Bottom of the lowest band, from local energies, in a one-dimensional lattice with a centre of inversion

A particle in the infinite continuum has H = −∇² + V, where

V = −15 C₁ + 15 C₂
C₁ = cos 5x
C₂ = cos 6x

Here x is the position times the lattice's wave number b, and energies are in units of ħ²b²/2m. Bound the least energy E₀, which is measured from V's mean.

Bounds are rounded outwards (lower ones down, upper ones up). Percentages come from the printed numbers.

Term by term V ≥ −(15×1 + 15×1) = −30, and subdividing the cell proves V ≥ v = −28.8. To improve on E₀ ≥ −28.8, write H = (∇ + ∇S)†·(∇ + ∇S) + ε, with S real and periodic. Here ε = V + ∇²S − |∇S|² is the local energy of exp(−S). The first term is nonnegative and annihilates exp(−S), so min ε ≤ E₀ ≤ max ε (Barta).

Build S from C₁ and C₂. Each symmetrized wave C below has −∇²C = tC, so its coefficient in ∇Cᵢ·∇Cⱼ is that in CᵢCⱼ times (tᵢ + tⱼ − t)/2.

wave | t | size at most
C₁ | 25 | 1
C₂ | 36 | 1
C₃ = cos x | 1 | 1
C₄ = cos 10x | 100 | 1
C₅ = cos 11x | 121 | 1
C₆ = cos 12x | 144 | 1

C₁² = 1/2 + (1/2) C₄, so |∇C₁|² = 25/2 − (25/2) C₄
C₁C₂ = (1/2) C₃ + (1/2) C₅, so ∇C₁·∇C₂ = 15 C₃ − 15 C₅
C₂² = 1/2 + (1/2) C₆, so |∇C₂|² = 18 − 18 C₆

For S = s₁C₁ + s₂C₂, ε has mean −12.5 s₁² − 18 s₂², and its terms include C₁ times −15 − 25 s₁ and C₂ times 15 − 36 s₂.

The coefficients −0.6 and 5/12 would make ∇²S cancel V. Tuned for a term-by-term estimate, S = −0.001 C₁ + 0.41 C₂ gives
ε = −3.0258125 − 14.975 C₁ + 0.24 C₂ + 0.0123 C₃ + 0.0000125 C₄ − 0.0123 C₅ + 3.0258 C₆.
The waves add up to at most 18.27 in size, so E₀ ≥ −21.3.

Tuned for the true minimum, S = −0.31 C₁ + 0.27 C₂ gives
ε = −2.51345 − 7.25 C₁ + 5.28 C₂ + 2.511 C₃ + 1.20125 C₄ − 2.511 C₅ + 1.3122 C₆.
Subdivision proves −13.3 ≤ ε ≤ 13 everywhere.

Since min ε is concave in S, it can be maximized numerically, and then proved by subdivision. The listed waves join S in order of their terms' sizes in the last ε above. The shortfall is measured from the upper end of −10.330 ≤ E₀ ≤ −10.329, which Ritz's method and a Schur complement give in 54 fully symmetric functions (the ground state is positive, so it has that symmetry).

waves in S | rounded coefficients of C₁, C₂ | E₀ ≥ | relative shortfall | time
C₁ and C₂ | −0.31, 0.27 | −13.3 | 29% | 15 ms
+ C₃, C₅ | −0.46, 0.29 | −11.27 | 9.1% | 15 ms
+ C₄, C₆ | −0.60, 0.17 | −11.10 | 7.5% | 18 ms
+ 6 more from the previous row's ε | −0.49, 0.18 | −10.61 | 2.7% | 34 ms

The dual of the first row minimizes the energy over densities subject only to the uncertainty relation ⟨−∇²⟩ ≥ (625/4) ⟨C₁⟩²/⟨25/2 − (25/2) C₄⟩ and those for other mixtures of C₁ and C₂. These means are uncertified:

mean of | relaxed density | ground state
C₁ | 0.65 | 0.63
C₂ | −0.59 | −0.54
−∇² | 5.4 | 7.3

Second-order perturbation theory gives −15²×(1/2)/25 − 15²×(1/2)/36 ≈ −7.625, which is provably too high, by about 26% of |E₀|.